The occupation of π₄ in 1,3,4-oxadiazole from density matrices under an energy cap

1,3,4-Oxadiazole, C₂H₂N₂O, is the planar ring O–CH–N–N–CH, numbered 1 to 5 in that order. The ring atoms lie on a circle in the yz plane, with z pointing from its centre to O1 and numbers increasing from +z towards +y, and outside bonds are radial. Its bonds, and their symmetric copies, are O1–C2 = 1.34, C2–N3 = 1.30, N3–N4 = 1.38 and C–H = 1.09 Å. Ĥ is the Coulomb Hamiltonian of 6 π electrons (30 more are frozen) in 5 orbitals: π₁² π₂² π₃² of Hartree–Fock (RHF) in cc-pVDZ, and the 2 virtual π combinations closest to the STO-3G space. Its rounded integrals define a finite-basis problem, not the continuum one. Energies are in mEh, with totals counted from E(RHF) = −260.625 Eh. The Fock levels are π₁ −695 (54% on O1), π₂ −484 (33% each on N3 and N4), π₃ −391 (31% each on C2 and C5), π₄ 220 (33% each on C2 and C5) and π₅ 281 (31% each on N3 and N4). Percentages are uncertified weights of orbitals on atoms and, below, of vectors in excitations i → a of the RHF determinant (only the largest are listed).

ψ is the lowest of 28 ¹A₁ states (in C₂v), and A is the occupation of π₄, the number of electrons in that orbital. Operators are projected on these states. Enclose ⟨A⟩ in ψ by semidefinite programs over the 106 elements of the one- and two-electron density matrices, given the electron number N, the spin S and an upper bound U on the energy. Bounds are rounded outwards. Widths are taken from the printed bounds; other table entries, intermediate steps and diagnostics use unrounded values.

The one-electron matrix of A has the rounded eigenvalues 0 (×4), 1. Filling the unrounded ones from either end with 3 pairs gives A₋ = 0 ≤ A ≤ A₊ = 2. Every state has ⟨O†O⟩ ≥ 0 for O ~ aa (D), a†a† (Q) and a†a (G), and ⟨O†O + OO†⟩ ≥ 0 for aaa (T1) and a†aa (T2). For O ~ a†a that keep its spin and spatial symmetry, the eigenstate ψ also obeys 4 Brillouin equations ⟨[Ĥ, O]⟩ = 0 (B) and, being the lowest, stability, ⟨[O†, [Ĥ, O]]⟩ ≥ 0 (St). So ⟨A⟩ lies between the extremes of A over all density matrices that pass these tests and have ⟨Ĥ⟩ ≤ U; no gap is needed. With U = −57.46, from full CI, verified dual solutions give these intervals, whose widths are in units of 0.0689, the distance from RHF's 0 to the uncertified true 0.0689:
conditions | largest block | seconds | energy ≥ | ⟨A⟩ | width
D and occupations ≤ 2 | 9 | 0.17 | −1327 | [A₋, A₊] | 29
DQ | 9 | 0.16 | −107 | [0.00, 0.48] | 7.0
DQG | 13 | 0.27 | −61.2 | [0.036, 0.129] | 1.3
DQG + B | 13 | 0.28 | −61.2 | [0.036, 0.129] | 1.3
DQG + T1 + T2 | 63 | 1.8 | −57.476 | [0.0660, 0.0718] | 0.084
DQG + T1 + T2 + B | 63 | 1.8 | −57.476 | [0.0660, 0.0718] | 0.084

B removes under 3% of the DQG width. It cannot raise the energy bound, since the relaxed set is closed under orbital rotations. T1 and T2 take the distance from that bound to U from 3.74 to 0.016, for which a square-root law predicts a width of 0.093×√(0.016/3.74) ≈ 0.0061; it is 0.0058. Keeping occupations between 0 and 2, DQG + B gives [0.03, 0.14] without D, [0.02, 0.24] without Q and [0.00, 0.48] without G.

On states of this N and S, with the squares O†O sorted by O's spin, the DQG certificates read, with rounded multipliers, A − 0.036 ⪰ 0.00409(U − Ĥ) + squares, whose mean in ψ includes 41% from singlet G, 18% from triplet G and 17% from triplet Q; and 0.129 − A ⪰ 0.00847(U − Ĥ) + squares, whose mean in ψ includes 36% from singlet G, 22% from triplet G and 22% from singlet Q. DQG's extreme one-electron density matrices (uncertified) differ most in:
element | of A | at the minimum | in ψ | at the maximum
π₄ | 1 | 0.036 | 0.069 | 0.129
π₃ | 0 | 1.952 | 1.924 | 1.878
π₂ | 0 | 1.968 | 1.957 | 1.934
π₅ | 0 | 0.056 | 0.066 | 0.083
The minimum has |⟨[Ĥ, O]⟩| = 9.4 for the rotation of π₁ into π₄, and a violated doublet T2 condition, led by a†(π₃) a(π₄) a(π₂). The maximum has |⟨[Ĥ, O]⟩| = 8.0 for the rotation of π₁ into π₄, and a violated doublet T2 condition, led by a†(π₃) a(π₂) a(π₄).

Looser caps give these intervals, beside the extremes over genuine states under the same cap:
cap U | all ¹A₁ states (uncertified) | DQG | DQG + B | DQG + B + St
none | – | [A₋, A₊] | [A₋, A₊] | [A₋, A₊]
0 (RHF) | [0.00, 0.39] | [A₋, 0.41] | [A₋, 0.41] | [A₋, 0.41]
−55.7 (CISD) | [0.042, 0.104] | [0.03, 0.15] | [0.03, 0.15] | [0.03, 0.15]
−57.46 (full CI) | [0.0667, 0.0711] | [0.036, 0.129] | [0.036, 0.129] | [0.036, 0.129]